Two electrons on a ring with two barriers

Two electrons (ħ = m = 1) move in the continuum on a ring of circumference 8, with −4 ≤ x ≤ 4, in the potential v(x) = χ[−1.25, −0.75] + 0.2χ[0.75, 1.25], where χ is 1 on its interval and 0 elsewhere. They have the softened Coulomb repulsion w(r) = 2/√(r² + 1) along the chord r = (8/π)|sin(πΔx/8)|. E is the lowest singlet without flux. What does a flux Φ of half a quantum do?

Bounds, including those on w and one-electron levels, are rounded outwards (lower ones down, upper ones up). Tabulated gaps come from the printed numbers.

The lowest one-electron levels are:
Φ | orbital | free wavenumber | energy to first order in v | certified at least
0 | 1 | 0 | 0 + 0.075 | 0.049
0 | 2, 3 | ±(1/4)π | 0.308 + 0.075 ± 0.049 | 0.334, 0.423
½ | 1, 2 | ±(1/8)π | 0.077 + 0.075 ± 0.063 | 0.087, 0.186
Dropping w gives E ≥ 2 × 0.049 = 0.098, and w ≥ w(8/π) ≥ 0.731 raises that to 0.829.

A preliminary trial state gives E ≤ 1.09. Bazley's inequality w ≥ P[P(w + c)⁻¹P]⁻¹P − c holds for any projection P and shift c > 0. If P keeps the orbital products with energy under the cutoff 1.09 + c, all others stay at or above 1.09, and a finite matrix gives the bound. For the orbitals (1,1) alone, ⟨w⟩ ≈ 1.181 would become 1/0.62993 − 0.5 ≈ 1.087 at c = 0.5. The cutoff 1.59 keeps nine singlets and gives 1.088. The final trial state's main configurations in the first eight orbitals have these uncertified weights.
orbitals | energy | in that matrix's lowest state | in the final trial state
(1,1) | 2 × 0.049 = 0.098 | 0.7949 | 0.7947
(2,2) | 2 × 0.334 = 0.668 | 0.1082 | 0.1083
(1,3) | 0.049 + 0.423 = 0.472 | 0.0492 | 0.0492
(3,3) | 2 × 0.423 = 0.846 | 0.0433 | 0.0434
(1,2) | 0.049 + 0.334 = 0.383 | 0.0040 | 0.0041
all others | – | 0.0004 | 0.0003

Rayleigh–Ritz gives upper bounds, and gaps are relative to w's effect, 0.991.
c | cutoff | states | lower | upper | gap | time
0.5 | 1.59 | 9 | 1.08846 | 1.08858 | 0.012% | 40 ms
3 | 4.09 | 22 | 1.088496 | 1.088517 | 0.0021% | 50 ms
10 | 11.09 | 59 | 1.088499 | 1.088511 | 0.0012% | 60 ms
At the fixed cutoff 4.09, c = 0.15 gives 1.088478, c = 1.5 gives 1.088492, c = 3 gives 1.088496 and c = 3.3 gives only the omitted states' 4.09 − 3.3 = 0.79. Altogether 1.088499 ≤ E ≤ 1.088511. Even without w, the enclosures of the orbital energies would leave a gap of 6.9×10⁻⁶.

The same method encloses the other states.
state | bound without w | main orbitals and weight | lower | upper | minus E
lowest triplet at Φ = 0 | 0.383 | (1,2), 98% | 1.2265990 | 1.2266055 | [0.1380880, 0.1381065]
lowest singlet at Φ = ½ | 0.174 | (1,1), 54% | 1.1979886 | 1.1979938 | [0.1094776, 0.1094948]
lowest triplet at Φ = ½ | 0.273 | (1,2), 98% | 1.119408 | 1.119421 | [0.030897, 0.030922]
The flux raises the ground state by between 0.030897 and 0.030922. The ground state is a singlet at Φ = 0 and a triplet at Φ = ½.

Other repulsions give:
w | ground state at Φ = 0 | at Φ = ½ | shift
0.2/√(r² + 1) | singlet [0.21481, 0.21483] | singlet [0.30050, 0.30051] | [0.08567, 0.08570]
0.5/√(r² + 1) | singlet [0.37867, 0.37868] | singlet [0.47664, 0.47665] | [0.09796, 0.09798]
1/√(r² + 1) | singlet [0.63119, 0.63121] | triplet [0.70161, 0.70163] | [0.07040, 0.07044]
3/√(r² + 1) | singlet [1.51500, 1.51502] | triplet [1.53010, 1.53012] | [0.01508, 0.01512]